A lower bound worked in full for CNS⁻, (4e, 4o)

The model geometry is linear, with these bond lengths in Å: C–N 1.18; N–S 1.66. H is the Coulomb Hamiltonian of 4 electrons in the 4 natural orbitals of a ¹A₁ CASSCF/cc-pVDZ solution, with 13 inner orbitals (9 a₁, 2 b₁, 2 b₂) kept full.

Orbitals (C2v labels; main atomic weights):
1 (b₁), 2 (b₂): π(C–N); N 2p 61%, C 2p 37%
3 (b₁), 4 (b₂): π*(C–N); C 2p 59%, N 2p 35%

With E_pq = Σ_σ a†_pσ a_qσ, and leaving out the constant energy of the nuclei and inner orbitals, H = Σ h_pq E_pq + ½ Σ (pq|rs)(E_pq E_rs − δ_qr E_ps). The integrals below, rounded to whole millihartrees (mEh), define this finite model, whose lower bounds say nothing about the continuum. Those not related to them by permutation symmetry are zero.
h₁₁ = −1774, h₂₂ = −1774, h₃₃ = −1318, h₄₄ = −1318, h₁₃ = 192, h₂₄ = −192
(11|11) = 538, (22|22) = 538, (33|33) = 562, (44|44) = 562, (11|22) = 494, (11|33) = 531, (11|44) = 493, (22|33) = 493, (22|44) = 531, (33|44) = 518
(12|12) = 22, (13|13) = 155, (14|14) = 15, (23|23) = 15, (24|24) = 155, (34|34) = 22
(11|13) = −70, (11|24) = 61, (12|14) = 4, (12|23) = −4, (12|34) = −19, (13|22) = −61, (13|24) = −125, (13|33) = −41, (13|44) = −38, (14|23) = −15, (14|34) = −2, (22|24) = 70, (23|34) = 2, (24|33) = 38, (24|44) = 41

Enclose its lowest singlet energy E by a trial state and a certificate short enough to check.

Energy bounds are rounded outwards (lower ones down, upper ones up), and floors on eigenvalues and the certificate's constant are rounded down. Gaps come from the printed energies.

The determinant Φ with occupations |2200⟩ has E₀ = 2h₁₁ + 2h₂₂ + (11|11) + (22|22) + 4(11|22) − 2(12|12) = −4088. These orthogonal functions have its spin:
E₃₁E₄₂Φ, with squared norm 4 and coupling to Φ 4(13|24) − 2(14|23) = −470
E₃₁²Φ/2, with coupling to Φ (13|13) = 155, lies −2h₁₁ + 2h₃₃ − (11|11) + (33|33) − 4(11|22) + 4(22|33) + 2(12|12) − 2(23|23) = 946 above it
E₄₂²Φ/2, with coupling to Φ (24|24) = 155
E₃₁²E₄₂²Φ/4, with coupling to Φ 0
On Φ and these, H − E₀ has the lower triangle [0; −470, 4948; 155, −462, 946; 155, −462, 0, 946; 0, −470, 155, 155, 1968]. The coefficients 1, 0.07, −0.13, −0.13, 0.04 give E ≤ −4088 − 76.0704/1.055 ≤ −4160.10. Full CI, which is numerically exact, gives E ≤ −4162.305, so the correlation energy E₀ − E is 74.305 mEh.

On 4 electrons, H is a sum over pairs of K = (h + h′)/3 + v, where h and h′ act on the pair's two electrons and v is their repulsion. A singlet has on average 3 singlet and 3 triplet pairs. Each costs at least K's lowest eigenvalue for its spin (the D condition). The normalized pair 11 has 2×(−1774)/3 + 538 = −644.7, and 12 has (−1774 − 1774)/3 + 494 ± 22. Here are K's blocks, as rounded lower triangles, each with a floor on its eigenvalues that was proved by exact elimination.
Singlet 11, 13, 22, 24, 33, 44: [−644.7; −8.5, −344.7; 22.0, −5.7, −644.7; 5.7, −34.0, 8.5, −344.7; 155.0, 32.5, 15.0, 2.8, −316.7; 15.0, −2.8, 155.0, −32.5, 22.0, −316.7] ≥ −719.0
Singlet 12, 14, 23, 34: [−666.7; 1.0, −522.7; −1.0, −144.0, −522.7; −140.0, 24.0, −24.0, −338.7] ≥ −718.9
Triplet 12, 14, 23, 34: [−710.7; −7.0, −552.7; −7.0, 106.0, −552.7; −110.0, 28.0, 28.0, −382.7] ≥ −744.2
Triplet 13, 24: [−654.7; −4.0, −654.7] ≥ −658.7
So E ≥ −3×719.0 − 3×744.2 = −4389.6, a gap of 306% of the correlation energy.

Holes give the Q condition. The full shell has the Fock elements F₁₁ = −1774 + 538 + 2×494 − 22 + 2×531 − 155 + 2×493 − 15 = 1608, F₂₂ = −1774 + 538 + 2×494 − 22 + 2×493 − 15 + 2×531 − 155 = 1608, F₃₃ = −1318 + 562 + 2×531 − 155 + 2×493 − 15 + 2×518 − 22 = 2136, F₄₄ = −1318 + 562 + 2×493 − 15 + 2×531 − 155 + 2×518 − 22 = 2136, F₁₃ = −111 and F₂₄ = 111, and the energy tr(h + F) = 1304. Its 4 holes have −F for h and the same repulsion, and form 3 singlet and 3 triplet pairs.
Singlet 11, 13, 22, 24, 33, 44: [−534.0; −46.7, −562.0; 22.0, −5.7, −534.0; 5.7, −34.0, 46.7, −562.0; 155.0, −5.7, 15.0, 2.8, −862.0; 15.0, −2.8, 155.0, 5.7, 22.0, −862.0] ≥ −936.1
Singlet 12, 14, 23, 34: [−556.0; 28.0, −740.0; −28.0, −144.0, −740.0; −140.0, −3.0, 3.0, −884.0] ≥ −936.0
Triplet 12, 14, 23, 34: [−600.0; 20.0, −770.0; 20.0, 106.0, −770.0; −110.0, 1.0, 1.0, −928.0] ≥ −961.8
Triplet 13, 24: [−872.0; −4.0, −872.0] ≥ −876.0
So E ≥ 1304 − 3×936.1 − 3×961.8 = −4389.7, a gap of 306%.

Subtracting squares first does better. Let γ_pq = ⟨E_pq⟩ and Γ_pq,rs = Σ_στ ⟨a†_pσ a†_qτ a_sτ a_rσ⟩ = Γ_qp,sr = Γ_rs,pq in a real state, so that ⟨H⟩ = Σ h_pq γ_pq + ½ Σ (pr|qs) Γ_pq,rs. ‖B‖² is ⟨B†B⟩ summed over any spin components, P†_pq = a†_p↑a†_q↓ + a†_q↑a†_p↓ (one term if p = q), and σ_pq = a†_p σ a_q with Pauli's matrices.
s₁ = ‖E₂₄ − 0.97E₁₃ + 0.29E₄₂ − 0.29E₃₁‖² = 0.0841γ₁₁ + 0.0841γ₂₂ + 0.9409γ₃₃ + γ₄₄ + 1.025Γ₁₃,₃₁ + 1.0841Γ₂₄,₄₂ + 0.5626Γ₁₁,₃₃ − 1.1426Γ₁₂,₃₄ − 2.1082Γ₁₄,₃₂ + 0.58Γ₂₂,₄₄
s₂ = ‖P†₁₁ + 0.78P†₂₂ + 0.18P†₃₃ + 0.16P†₄₄‖² = 1.6664 − γ₁₁ − 0.6084γ₂₂ − 0.0324γ₃₃ − 0.0256γ₄₄ + 0.5Γ₁₁,₁₁ + 0.3042Γ₂₂,₂₂ + 0.0162Γ₃₃,₃₃ + 0.0128Γ₄₄,₄₄ + 0.78Γ₁₁,₂₂ + 0.18Γ₁₁,₃₃ + 0.16Γ₁₁,₄₄ + 0.1404Γ₂₂,₃₃ + 0.1248Γ₂₂,₄₄ + 0.0288Γ₃₃,₄₄
s₃ = ‖E₃₄ − 0.92E₁₂ − 0.76E₁₄‖² = 0.8464γ₂₂ + 1.5776γ₄₄ + 1.3984γ₂₄ + 0.8464Γ₁₂,₂₁ + 0.5776Γ₁₄,₄₁ + Γ₃₄,₄₃ + 1.3984Γ₁₂,₄₁ − 1.84Γ₁₄,₂₃ − 1.52Γ₁₄,₄₃
s₄ = ‖P†₂₂ + 0.76P†₂₄‖² = 2.1552 − 1.5776γ₂₂ − 0.5776γ₄₄ − 1.52γ₂₄ + 0.5Γ₂₂,₂₂ + 0.5776Γ₂₄,₂₄ + 0.5776Γ₂₄,₄₂ + 1.52Γ₂₂,₂₄
s₅ = ‖σ₁₃ − 0.96σ₂₄ − 0.18σ₃₁ + 0.17σ₄₂‖² = 0.0972γ₁₁ + 0.0867γ₂₂ + 3γ₃₃ + 2.7648γ₄₄ − 2.0648Γ₁₃,₁₃ − 1.0324Γ₁₃,₃₁ − 1.901Γ₂₄,₂₄ − 0.9505Γ₂₄,₄₂ + 1.08Γ₁₁,₃₃ − 0.6856Γ₁₂,₃₄ − 1.3712Γ₁₂,₄₃ + 3.9624Γ₁₄,₂₃ + 1.9812Γ₁₄,₃₂ + 0.9792Γ₂₂,₄₄
s₆ = ‖E₄₃ + 0.91E₂₃ − 0.85E₂₁‖² = 0.7225γ₁₁ + 1.8281γ₃₃ − 1.547γ₁₃ + 0.7225Γ₁₂,₂₁ + 0.8281Γ₂₃,₃₂ + Γ₃₄,₄₃ − 1.547Γ₁₂,₂₃ − 1.7Γ₁₄,₂₃ + 1.82Γ₂₃,₃₄
s₇ = ‖P†₂₂ − 0.78P†₁₁ + 0.11P†₄₄ − 0.08P†₃₃‖² = 1.6269 − 0.6084γ₁₁ − γ₂₂ − 0.0064γ₃₃ − 0.0121γ₄₄ + 0.3042Γ₁₁,₁₁ + 0.5Γ₂₂,₂₂ + 0.0032Γ₃₃,₃₃ + 0.00605Γ₄₄,₄₄ − 0.78Γ₁₁,₂₂ + 0.0624Γ₁₁,₃₃ − 0.0858Γ₁₁,₄₄ − 0.08Γ₂₂,₃₃ + 0.11Γ₂₂,₄₄ − 0.0088Γ₃₃,₄₄
s₈ = ‖E₁₄ − 0.56E₁₂ + 0.3E₂₃ + 0.24E₃₄‖² = 0.3136γ₂₂ + 0.09γ₃₃ + 1.0576γ₄₄ − 1.12γ₂₄ + 0.3136Γ₁₂,₂₁ + Γ₁₄,₄₁ + 0.09Γ₂₃,₃₂ + 0.0576Γ₃₄,₄₃ − 1.12Γ₁₂,₄₁ − 0.336Γ₁₃,₂₂ + 0.6Γ₁₃,₄₂ − 0.2688Γ₁₄,₂₃ + 0.48Γ₁₄,₄₃ + 0.144Γ₂₄,₃₃
s₉ = ‖E₁₃ + 0.97E₂₄ − 0.02E₄₂ − 0.01E₃₁‖² = 0.0001γ₁₁ + 0.0004γ₂₂ + γ₃₃ + 0.9409γ₄₄ + 1.0001Γ₁₃,₃₁ + 0.9413Γ₂₄,₄₂ − 0.02Γ₁₁,₃₃ − 0.0594Γ₁₂,₃₄ + 1.9404Γ₁₄,₃₂ − 0.0388Γ₂₂,₄₄
s₁₀ = ‖E₂₃ + 0.68E₂₁ − 0.34E₄₃‖² = 0.4624γ₁₁ + 1.1156γ₃₃ + 1.36γ₁₃ + 0.4624Γ₁₂,₂₁ + Γ₂₃,₃₂ + 0.1156Γ₃₄,₄₃ + 1.36Γ₁₂,₂₃ − 0.4624Γ₁₄,₂₃ − 0.68Γ₂₃,₃₄

In ⟨H⟩ − 188s₁ − 51s₂ − 24.5s₃ − 11.7s₄ − 16s₅ − 20.2s₆ − 26s₇ − 21s₈ − 42s₉ − 11.3s₁₀, these coefficients change:
constant: −1.6664×51 − 2.1552×11.7 − 1.6269×26 ≥ −152.51
γ₁₁: −1774 − 0.0841×188 + 51 − 0.0972×16 − 0.7225×20.2 + 0.6084×26 − 0.0001×42 − 0.4624×11.3 ≈ −1744.37
γ₂₂: −1774 − 0.0841×188 + 0.6084×51 − 0.8464×24.5 + 1.5776×11.7 − 0.0867×16 + 26 − 0.3136×21 − 0.0004×42 ≈ −1743.05
γ₃₃: −1318 − 0.9409×188 + 0.0324×51 − 3×16 − 1.8281×20.2 + 0.0064×26 − 0.09×21 − 42 − 1.1156×11.3 ≈ −1634.49
γ₄₄: −1318 − 188 + 0.0256×51 − 1.5776×24.5 + 0.5776×11.7 − 2.7648×16 + 0.0121×26 − 1.0576×21 − 0.9409×42 ≈ −1642.24
γ₁₃: 384 + 1.547×20.2 − 1.36×11.3 ≈ 399.88
γ₂₄: −384 − 1.3984×24.5 + 1.52×11.7 + 1.12×21 ≈ −376.96
Γ₁₁,₁₁: 269 − 0.5×51 − 0.3042×26 ≈ 235.59
Γ₁₂,₂₁: 22 − 0.8464×24.5 − 0.7225×20.2 − 0.3136×21 − 0.4624×11.3 ≈ −25.14
Γ₁₃,₁₃: 531 + 2.0648×16 ≈ 564.04
Γ₁₃,₃₁: 155 − 1.025×188 + 1.0324×16 − 1.0001×42 ≈ −63.19
Γ₁₄,₄₁: 15 − 0.5776×24.5 − 21 ≈ −20.15
Γ₂₂,₂₂: 269 − 0.3042×51 − 0.5×11.7 − 0.5×26 ≈ 234.64
Γ₂₃,₃₂: 15 − 0.8281×20.2 − 0.09×21 − 11.3 ≈ −14.92
Γ₂₄,₂₄: 531 − 0.5776×11.7 + 1.901×16 ≈ 554.66
Γ₂₄,₄₂: 155 − 1.0841×188 − 0.5776×11.7 + 0.9505×16 − 0.9413×42 ≈ −79.9
Γ₃₃,₃₃: 281 − 0.0162×51 − 0.0032×26 ≈ 280.09
Γ₃₄,₄₃: 22 − 24.5 − 20.2 − 0.0576×21 − 0.1156×11.3 ≈ −25.22
Γ₄₄,₄₄: 281 − 0.0128×51 − 0.00605×26 ≈ 280.19
Γ₁₁,₂₂: 22 − 0.78×51 + 0.78×26 = 2.5
Γ₁₁,₃₃: 155 − 0.5626×188 − 0.18×51 − 1.08×16 − 0.0624×26 + 0.02×42 ≈ 21.99
Γ₁₁,₄₄: 15 − 0.16×51 + 0.0858×26 ≈ 9.07
Γ₁₂,₂₃: −8 + 1.547×20.2 − 1.36×11.3 ≈ 7.88
Γ₁₂,₃₄: −250 + 1.1426×188 + 0.6856×16 + 0.0594×42 ≈ −21.73
Γ₁₂,₄₁: 8 − 1.3984×24.5 + 1.12×21 ≈ −2.74
Γ₁₂,₄₃: −30 + 1.3712×16 ≈ −8.06
Γ₁₃,₂₂: −8 + 0.336×21 ≈ −0.94
Γ₁₃,₄₂: −30 − 0.6×21 = −42.6
Γ₁₄,₂₃: −38 + 1.84×24.5 − 3.9624×16 + 1.7×20.2 + 0.2688×21 + 0.4624×11.3 ≈ −11.11
Γ₁₄,₃₂: −250 + 2.1082×188 − 1.9812×16 − 1.9404×42 ≈ 33.15
Γ₁₄,₄₃: −4 + 1.52×24.5 − 0.48×21 = 23.16
Γ₂₂,₂₄: 140 − 1.52×11.7 ≈ 122.22
Γ₂₂,₃₃: 15 − 0.1404×51 + 0.08×26 ≈ 9.92
Γ₂₂,₄₄: 155 − 0.58×188 − 0.1248×51 − 0.9792×16 − 0.11×26 + 0.0388×42 ≈ 22.7
Γ₂₃,₃₄: 4 − 1.82×20.2 + 0.68×11.3 = −25.08
Γ₂₄,₃₃: 4 − 0.144×21 ≈ 0.98
Γ₃₃,₄₄: 22 − 0.0288×51 + 0.0088×26 = 20.76
Sharing each, unrounded, among its equal moments gives new integrals, and a new K.
Singlet 11, 13, 22, 24, 33, 44: [−691.73; −4.74, −625.44; 2.50, −0.67, −692.76; 5.66, −40.30, −2.43, −653.67; 21.99, 36.27, 9.92, 0.69, −529.48; 9.07, −2.83, 22.70, −30.87, 20.76, −534.45] ≥ −696.35
Singlet 12, 14, 23, 34: [−693.62; −3.20, −656.02; 9.59, 11.02, −647.77; −14.89, 40.23, −37.37, −599.46] ≥ −696.35
Triplet 12, 14, 23, 34: [−643.33; −0.46, −615.72; −1.71, −22.13, −617.93; −6.83, 17.07, 12.29, −549.03] ≥ −643.86
Triplet 13, 24: [−499.07; 2.30, −493.88] ≥ −499.95
So E ≥ −152.51 − 3×696.35 − 3×643.86 = −4173.14, a gap of 15%, and with the short trial state −4173.14 ≤ E ≤ −4160.10.

What each square buys, with the weights optimized afresh each time:
square | E ≥ with those up to it | E ≥ with all but it
s₁ | −4224.7 | −4367
s₂ | −4199.0 | −4210.2
s₃ | −4193.9 | −4190.0
s₄ | −4183.7 | −4176.1
s₅ | −4181.6 | −4177.7
s₆ | −4179.1 | −4180.5
s₇ | −4177.2 | −4178.4
s₈ | −4175.8 | −4176.0
s₉ | −4174.5 | −4175.3
s₁₀ | −4172.9 | −4174.5

A semidefinite program over all squares of aa, a†a† and a†a (DQG) certifies −4164.51 (a gap of 3.0%, in 0.07 s). Adding T1 and T2′, the sums of two squares of cubic operators whose three-electron terms cancel, gives −4162.954 (a gap of 0.87%, in 0.2 s).